The one-dimensional soft-Coulomb model of [He–H–H–H]⁺

Four electrons on a continuous line repel by w(r) = 1/√(r² + 1), in atomic units. Fixed nuclei of charges 2, 1, 1 and 1 at x = −3.75, 0.25, 1.75 and 3.75 attract each with v(x) = −2/√((x + 3.75)² + 1) − 1/√((x − 0.25)² + 1) − 1/√((x − 1.75)² + 1) − 1/√((x − 3.75)² + 1). E is the lowest singlet. Nuclear repulsion is not included.

Bounds, including those on v, orbital energies and Onsager's cost, are rounded outwards (lower ones down, upper ones up). Gaps and the percentage recovered come from the printed numbers.

Cutting the line at ±12 with Neumann conditions can only lower E, and v ≥ −0.458 outside. With one, two, three or four electrons out there, their repulsion dropped and the rest bounded as below, the energy is at least −5.334 − 0.458 = −5.792, −4.010 − 2 × 0.458 = −4.926, −2.160 − 3 × 0.458 = −3.534 or −4 × 0.458 = −1.832. So a lower bound for |x| < 12 holds on the whole line, up to −5.792.

At the nuclei, v(−3.75) = −2 − 1/√17 − 1/√31.25 − 1/√57.25 = −2.554, v(0.25) = −2/√17 − 1 − 1/√3.25 − 1/√13.25 = −2.314, v(1.75) = −2/√31.25 − 1/√3.25 − 1 − 1/√5 = −2.360 and v(3.75) = −2/√57.25 − 1/√13.25 − 1/√5 − 1 = −1.986. Inside the cuts, orbitals 1 to 6 have energies of at least −2.160, −2.064, −1.749, −1.448, −1.195, −0.928. Dropping w gives E ≥ −2 × 2.160 − 2 × 2.064 = −8.448.

Onsager: w is positive definite, so the four electrons with countercharges 1.4, 0.7, 0.8 and 0.6 at −3.75, 0.25, 1.75 and 3.75 have energy ≥ 0, self-terms included. In place of their repulsion, v becomes −0.6/√((x + 3.75)² + 1) − 0.3/√((x − 0.25)² + 1) − 0.2/√((x − 1.75)² + 1) − 0.4/√((x − 3.75)² + 1), at a cost of ½(4 + 1.4² + 0.7² + 0.8² + 0.6²)w(0) + 0.56w(1.5) + 0.48w(2) + 0.42w(3.5) + 0.98w(4) + 1.12w(5.5) + 0.84w(7.5) ≤ 4.915. The new levels inside the cuts give E ≥ −2 × 0.597 − 2 × 0.523 − 4.915 = −7.155, recovering 59% of w's effect (about 2.18).

A preliminary trial state gives E ≤ −6.26. Bazley's inequality w ≥ P[P(w + c)⁻¹P]⁻¹P − c holds for any projection P and shift c > 0. If P keeps the orbital products with energy under the cutoff −6.26 + 6c, all others stay at or above −6.26, and a finite matrix gives the bound. Projected singly, the pairs in the orbitals (1,1,2,2), even or odd under exchange, would trade means for harmonic means:
pair | number | ⟨w⟩ | 1/⟨1/(w + 0.02)⟩ − 0.02
(1,1) even | 1 | 0.621 | 0.490
(1,2) odd | 3 | 0.297 − 0.068 ≈ 0.229 | 0.208
(1,2) even | 1 | 0.297 + 0.068 ≈ 0.365 | 0.261
(2,2) even | 1 | 0.658 | 0.478
First order is about −8.448 + 0.621 + 3 × 0.229 + 0.365 + 0.658 ≈ −6.117. The cutoff −6.14 keeps 120 singlets and gives −6.287. The best trial state's main configurations in the first eight orbitals have these uncertified weights.
orbitals | energy | in that matrix's lowest state | in the best trial state
(1,1,2,2) | −2 × 2.160 − 2 × 2.064 = −8.448 | 0.7647 | 0.7564
(1,2,2,3) | −2.160 − 2 × 2.064 − 1.749 = −8.037 | 0.1249 | 0.1225
(1,1,2,4) | −2 × 2.160 − 2.064 − 1.448 = −7.832 | 0.0255 | 0.0252
(1,2,2,4) | −2.160 − 2 × 2.064 − 1.448 = −7.736 | 0.0230 | 0.0243
(1,2,2,5) | −2.160 − 2 × 2.064 − 1.195 = −7.483 | 0.0162 | 0.0169
(1,1,2,6) | −2 × 2.160 − 2.064 − 0.928 = −7.312 | 0.0092 | 0.0106
(1,1,2,3) | −2 × 2.160 − 2.064 − 1.749 = −8.133 | 0.0079 | 0.0094
all others | – | 0.0286 | 0.0347

Rayleigh–Ritz with walls at ±12 gives upper bounds, and gaps are relative to w's effect, 2.18.
c | cutoff | Neumann states | lower | upper | gap | time
0.02 | −6.14 | 120 | −6.287 | −6.268 | 0.87% | 0.11 s
0.15 | −5.36 | 328 | −6.2783 | −6.2714 | 0.32% | 0.20 s
0.3 | −4.46 | 862 | −6.2753 | −6.2723 | 0.14% | 0.65 s
With fewer states, Neumann cuts at ±5 give −6.506 inside but only −7.512 outside, and walls there give −5.946. Neumann cuts at ±8 give −6.278 inside and −6.100 outside, and walls there give −6.271. Altogether −6.2753 ≤ E ≤ −6.2723.

Moving the four nuclei gives:
spacings | nuclear repulsion | that plus E
3, 0.5, 1 | 3.7720 | [−3.6836, −3.6797]
3.5, 1, 1.5 | 2.9453 | [−3.8593, −3.8561]
4, 1.5, 2 | 2.383804 | [−3.8915, −3.8884]
4.5, 2, 2.5 | 1.9944 | [−3.8671, −3.8620]
5.5, 3, 3.5 | 1.5006 | [−3.7780, −3.7702]
So along this path the total has a local minimum between (3.5, 1, 1.5) and (4.5, 2, 2.5).